The best shape of cluster for the extended Hubbard model on the star lattice at n = 1

Spin-½ electrons move on an infinite two-dimensional lattice with sites A, B, C, D, E and F in each cell. Each cell's bonds, with the far end's cell offset in brackets, are of two types:
  α (in triangles): A–B, A–C, B–C, D–E, D–F, E–F
  β (between triangles): A–D, E–B(1,0), F–C(0,1)
Each site has three bonds.

  H = Σ_bonds [−t T_ij + V q_i q_j] + Σ_sites (U/2) q_i²,

with T_ij = Σ_σ (c†_iσ c_jσ + h.c.) and q_i = n_i − 1. Here t = 1, V = 2 and U = 6. There is n = 1 electron per site, and e is the ground-state energy per site.

Which of these clusters of seven sites gives the highest lower bound on e? Sites are named by position, so B10 is site B of cell (1,0).
  (a) A01 C01 D01 E01 F10 B11 C11
  (b) A00 B00 C00 D00 E00 B10 C10
  (c) A01 D01 E01 F01 F10 B11 C11
  (d) A00 B00 D00 E00 F00 C01 B10
  (e) A00 B00 D00 E00 F00 B01 C01
  (f) A00 B00 C00 D00 E00 F00 C01

Bounds are rounded outwards (lower ones down, upper ones up). Gaps come from the printed numbers.

Averaging a ground state over the lattice's symmetries keeps its energy and gives equivalent terms equal means. All sites are equivalent. So if a cluster operator h has the same total coefficient, for each type of term, as one cell of H − μ Σ q_i, then 6e = ⟨h⟩, which is at least the lowest level λ of h over all sectors of particle number and Sᶻ. Each bound has its own best μ, and a cluster's means refer to a mixture of the lowest states of h with the right density. A cell has six α bonds and three β bonds, so with the sites numbered as listed, equal weights are:
cluster | bonds | shape | weight of a bond (α, β) | of a site
(a) | α 12 34 67, β 13 46 57 | path | 2, 1 | 6/7
(b) | α 12 13 23 45 67, β 14 56 | triangle, four dangling sites | 6/5, 3/2 | 6/7
(c) | α 23 24 34 67, β 12 36 57 | triangle, four dangling sites | 3/2, 1 | 6/7
(d) | α 12 34 35 45, β 13 47 56 | triangle, four dangling sites | 3/2, 1 | 6/7
(e) | α 12 34 35 45 67, β 13 57 | triangle, four dangling sites | 6/5, 3/2 | 6/7
(f) | α 12 13 23 45 46 56, β 14 67 | two triangles, one dangling site | 1, 3/2 | 6/7

Upper bounds come from trial states. Uncorrelated sites, filled at random so as to minimize just the on-site terms, have energy 0. A Hartree–Fock state (local spins up to 0.37, hardly any net spin) gives e ≤ −0.5615. Separate strips holding 17/18 of the bonds, in matrix-product states of bond dimension 120, give e ≤ −0.6368. A gap is the distance from a lower bound to −0.6368, relative to the energy 0.6368 gained over the uncorrelated sites.

Each bound is at its best μ. N lists the particle numbers in one optimal mixture, with uncertified probabilities.
cluster | equal weights | optimized weights | gap | N | seconds
(a) | −1.8451 | −1.6681 | 162% | 6 (0.203), 7 (0.593), 8 (0.204) | 1
(b) | −1.1848 | −0.9036 | 42% | 6 (0.105), 7 (0.790), 8 (0.105) | 2
(c) | −1.1317 | −0.8673 | 36% | 6 (0.045), 7 (0.910), 8 (0.045) | 2
(d) | −1.1513 | −0.8334 | 31% | 6 (0.097), 7 (0.806), 8 (0.097) | 1
(e) | −1.1449 | −0.8613 | 35% | 7 | 1
(f) | −1.0671 | −0.8012 | 26% | 6 (0.006), 7 (0.988), 8 (0.006) | 2

Cluster (f) is best either way. Here a cluster with more bonds always gives the better optimized bound. Reweighting helps (d) most, by 0.3179.

The weights of (a), at μ = 0, round to
  h = −0.2 T_12 − 3.01 T_34 − 2.79 T_67 − 0.79 T_13 − 1.5 T_46 − 0.71 T_57 + 0.46 q_1² + 0.08 q_2² + 4.21 q_3² + 4.65 q_4² + 0.13 q_5² + 4.47 q_6² + 4 q_7² + 0.22 q_1 q_2 + 5.98 q_3 q_4 + 5.8 q_6 q_7 + 1.61 q_1 q_3 + 3.01 q_4 q_6 + 1.38 q_5 q_7.
With 0, 1, 2, … electrons the lowest levels are about 36.00, 19.33, 5.42, −2.79, −8.97, −9.69, −10.008, −10.008, −10.008, −9.69, −8.97, −2.79, 5.42, 19.33, 36.00. The proved minimum gives e ≥ −10.0084/6 ≥ −1.6681.

The weights of (d), at μ = 0.13, round to
  h = −0.38 T_12 − 3.96(T_34 + T_35)/2 − 1.66 T_45 − 1.58 T_13 − 1.42(T_47 + T_56)/2 + 1.7 q_1² − 0.01 q_2² + 6.27 q_3² + 8.96(q_4² + q_5²)/2 + 1.08(q_6² + q_7²)/2 + 0.44 q_1 q_2 + 8.35(q_3 q_4 + q_3 q_5)/2 + 3.21 q_4 q_5 + 2.48 q_1 q_3 + 3.52(q_4 q_7 + q_5 q_6)/2 + 0.28 q_1 − 0.02 q_2 − 0.41 q_3 − 0.92(q_4 + q_5)/2 + 0.29(q_6 + q_7)/2.
The levels are about 36.78, 17.10, 3.66, −0.96, −3.37, −4.44, −5.002, −5.000, −5.004, −4.32, −3.28, −0.19, 6.20, 17.14, 35.22. The proved minimum gives e ≥ −5.0037/6 ≥ −0.8340. A separate certificate, not shown, has less rounded coefficients, and its own minimum over all particle numbers gives −0.8334.

For (f), at μ = 0.11, h is the sum over rows of the coefficient times the average of the operators.
operators | equal share | mean at equal shares (uncertified) | optimized coefficient, rounded
T_ij on α bonds, total −6:
  T_12, T_13 | 1/3 | 0.43 | −2.1
  T_23 | 1/6 | 1.53 | −0.33
  T_45 | 1/6 | 0.63 | −1.06
  T_46 | 1/6 | 0.38 | −1.69
  T_56 | 1/6 | 0.53 | −0.82
T_ij on β bonds, total −3:
  T_14 | 1/2 | 1.64 | −2.56
  T_67 | 1/2 | 1.76 | −0.44
q_i², total 18:
  q_1² | 1/7 | 0.36 | 5.89
  q_2², q_3² | 2/7 | 0.23 | 0.61
  q_4² | 1/7 | 0.38 | 6.57
  q_5² | 1/7 | 0.12 | 0.84
  q_6² | 1/7 | 0.37 | 3.61
  q_7² | 1/7 | 0.34 | 0.48
q_i q_j on α bonds, total 12:
  q_1 q_2, q_1 q_3 | 1/3 | −0.03 | 3.96
  q_2 q_3 | 1/6 | −0.18 | −0.05
  q_4 q_5 | 1/6 | −0.06 | 2.69
  q_4 q_6 | 1/6 | −0.07 | 3.8
  q_5 q_6 | 1/6 | −0.04 | 1.6
q_i q_j on β bonds, total 6:
  q_1 q_4 | 1/2 | −0.28 | 3.94
  q_6 q_7 | 1/2 | −0.31 | 2.06
q_i, total −0.66:
  q_1 | 1/7 | 0.01 | 0.11
  q_2, q_3 | 2/7 | −0.05 | −0.54
  q_4 | 1/7 | 0.05 | −0.03
  q_5 | 1/7 | 0.01 | −0.39
  q_6 | 1/7 | −0.03 | −0.12
  q_7 | 1/7 | 0.05 | 0.31
The levels are about 36.66, 17.83, 5.88, −1.22, −4.02, −4.72, −4.808, −4.812, −4.817, −4.781, −4.24, −2.19, 4.72, 16.57, 35.34. The proved minimum gives e ≥ −4.8166/6 ≥ −0.8028. A separate certificate with less rounded coefficients gives −0.8012. Equal weights let ⟨T_23⟩ exceed ⟨T_46⟩ by 1.15, and the optimum brings both to about 0.71.

The gap 0.1644 of (f) splits among the terms of H by the difference of their uncertified means:
term | coefficient per site | mean in the bound | in the best trial state | part of the gap
T_ij on α bonds | −1 | 0.7137 | 0.6411 | 0.0726
T_ij on β bonds | −0.5 | 1.2355 | 0.8660 | 0.1848
q_i² | 3 | 0.2807 | 0.2143 | −0.1992
q_i q_j on α bonds | 2 | −0.0795 | −0.0601 | 0.0388
q_i q_j on β bonds | 1 | −0.1528 | −0.0855 | 0.0673
These approximate parts add up to 0.1643.

Two shapes can share H, each adding its own λ. Pairing (f) with (a), (b), (c), (d) or (e) gains nothing at this precision.

Result: −0.8012 ≤ e ≤ −0.6368, a gap of 26%. The lower bound comes from the separate certificate for cluster (f). The best mean-field energy found, −0.5615, is too high by 0.0753 to 0.2397.

With U and V tripled, the optimized bounds become (a) −1.1120, (b) −0.3490, (c) −0.3193, (d) −0.3008, (e) −0.3169 and (f) −0.2989, so the lead is unchanged.